Local energies for two electrons on a graph of six sites and eight bonds

The bonds ⟨ij⟩ are 1–2, 1–3, 2–4, 3–5, 3–6, 4–5, 4–6, 5–6. An up and a down electron hop with amplitude −t, and have energy U on the same site and V on bonded sites. Enclose the lowest eigenvalue E₀ for
  (a) t = 3; U = −2; V = −4
  (b) t = 1 on 1–2 and 2 elsewhere; U = −2; V = 0

Bounds are rounded outwards (lower ones down, upper ones up). Percentages come from the rounded numbers as printed.

(a) Let ψ depend on the particles' sites, in the order named. No off-diagonal element is positive, so by Perron–Frobenius some ground state is nonnegative and has every symmetry. Up to the site permutations (5 6) and (1 2)(3 4), and exchanging the electrons, the amplitudes (with their weights) are ψ₁ on [1,1] (2), ψ₂ on [1,2] (2), ψ₃ on [1,3] (4), ψ₄ on [1,4] (4), ψ₅ on [1,5] (8), ψ₆ on [3,3] (2), ψ₇ on [3,4] (2), ψ₈ on [3,5] (8), ψ₉ on [5,5] (2), ψ₁₀ on [5,6] (2). The weight w counts the configurations that share an amplitude. H is symmetric for the squared norm Σ wψ², and ⟨H⟩ = Σ wψ(Hψ)/Σ wψ². On the amplitudes, H acts as
  (Hψ)₁ = −2ψ₁ − 6ψ₂ − 6ψ₃
  (Hψ)₂ = −6ψ₁ − 4ψ₂ − 6ψ₄
  (Hψ)₃ = −3ψ₁ − 4ψ₃ − 3ψ₄ − 6ψ₅ − 3ψ₆
  (Hψ)₄ = −3ψ₂ − 3ψ₃ − 6ψ₅ − 3ψ₇
  (Hψ)₅ = −3ψ₃ − 3ψ₄ − 6ψ₅ − 3ψ₈
  (Hψ)₆ = −6ψ₃ − 2ψ₆ − 12ψ₈
  (Hψ)₇ = −6ψ₄ − 12ψ₈
  (Hψ)₈ = −3ψ₅ − 3ψ₆ − 3ψ₇ − 7ψ₈ − 3ψ₉ − 3ψ₁₀
  (Hψ)₉ = −12ψ₈ − 2ψ₉ − 6ψ₁₀
  (Hψ)₁₀ = −12ψ₈ − 6ψ₉ − 4ψ₁₀
The row sums are −14, −16, −19, −15, −15, −20, −18, −22, −20, −22, so E₀ ≥ −22 (Gershgorin).

For any positive ψ, the lowest level is a weighted average of the entry-by-entry ratios Hψ/ψ, as the overlap of ψ with that nonnegative ground state shows. So the least ratio is a lower bound (Barta), while ⟨H⟩ is an upper bound. ψ = (3, 3, 5, 4, 5, 9, 8, 11, 12, 13) gives Hψ = (−54, −54, −98, −78, −90, −180, −156, −218, −234, −256), with ratios of about −18, −18, −19.6, −19.5, −18, −20, −19.5, −19.82, −19.5, −19.69. The least gives E₀ ≥ −20, and ⟨H⟩ = (−324 − 324 − 1960 − 1248 − 3600 − 3240 − 2496 − 19184 − 5616 − 6656)/(18 + 18 + 100 + 64 + 200 + 162 + 128 + 968 + 288 + 338) ≤ −19.5481.

ψ = (15, 15, 29, 23, 27, 58, 50, 70, 76, 83) gives Hψ = (−294, −288, −566, −444, −528, −1130, −978, −1372, −1490, −1628), with ratios of about −19.6, −19.2, −19.52, −19.30, −19.56, −19.48, −19.56, −19.6, −19.61, −19.61. The least gives E₀ ≥ −1628/83 ≥ −19.6145, and ⟨H⟩ = (−8820 − 8640 − 65656 − 40848 − 114048 − 131080 − 97800 − 768320 − 226480 − 270248)/(450 + 450 + 3364 + 2116 + 5832 + 6728 + 5000 + 39200 + 11552 + 13778) ≤ −19.5765.

Hence −19.6145 ≤ E₀ ≤ −19.5765, a gap of 0.24% of the trial energy's depth below the best unsymmetrized configuration (at −4). Numerically (uncertified) E₀ ≈ −19.5770, so the lower bound has 99% of the slack.

(b) Now
  (Hψ)₁ = −2ψ₁ − 2ψ₂ − 4ψ₃
  (Hψ)₂ = −2ψ₁ − 4ψ₄
  (Hψ)₃ = −2ψ₁ − ψ₄ − 4ψ₅ − 2ψ₆
  (Hψ)₄ = −2ψ₂ − ψ₃ − 4ψ₅ − 2ψ₇
  (Hψ)₅ = −2ψ₃ − 2ψ₄ − 3ψ₅ − 2ψ₈
  (Hψ)₆ = −4ψ₃ − 2ψ₆ − 8ψ₈
  (Hψ)₇ = −4ψ₄ − 8ψ₈
  (Hψ)₈ = −2ψ₅ − 2ψ₆ − 2ψ₇ − 2ψ₈ − 2ψ₉ − 2ψ₁₀
  (Hψ)₉ = −8ψ₈ − 2ψ₉ − 4ψ₁₀
  (Hψ)₁₀ = −8ψ₈ − 4ψ₉
The row sums are −8, −6, −9, −9, −9, −14, −12, −12, −14, −12, so E₀ ≥ −14.

ψ = (1, 1, 2, 2, 2, 4, 4, 4, 5, 5) gives Hψ = (−12, −10, −20, −20, −22, −48, −40, −48, −62, −52), with ratios −12, −10, −10, −10, −11, −12, −10, −12, −12.4, −10.4. The least gives E₀ ≥ −62/5 = −12.4, and ⟨H⟩ = (−24 − 20 − 160 − 160 − 352 − 384 − 320 − 1536 − 620 − 520)/(2 + 2 + 16 + 16 + 32 + 32 + 32 + 128 + 50 + 50) = −512/45 ≤ −11.3777.

ψ = (4, 3, 6, 5, 6, 14, 11, 13, 17, 15) gives Hψ = (−38, −28, −65, −58, −66, −156, −124, −152, −198, −172), with ratios of about −9.5, −9.33, −10.83, −11.6, −11, −11.14, −11.27, −11.69, −11.65, −11.47. The least gives E₀ ≥ −152/13 ≥ −11.6924, and ⟨H⟩ = (−304 − 168 − 1560 − 1160 − 3168 − 4368 − 2728 − 15808 − 6732 − 5160)/(32 + 18 + 144 + 100 + 288 + 392 + 242 + 1352 + 578 + 450) ≤ −11.4449.

Hence −11.6924 ≤ E₀ ≤ −11.4449, a gap of 2.6% of the trial energy's depth below the best unsymmetrized configuration (at −2). Numerically E₀ ≈ −11.4667, so the lower bound has 91% of the slack.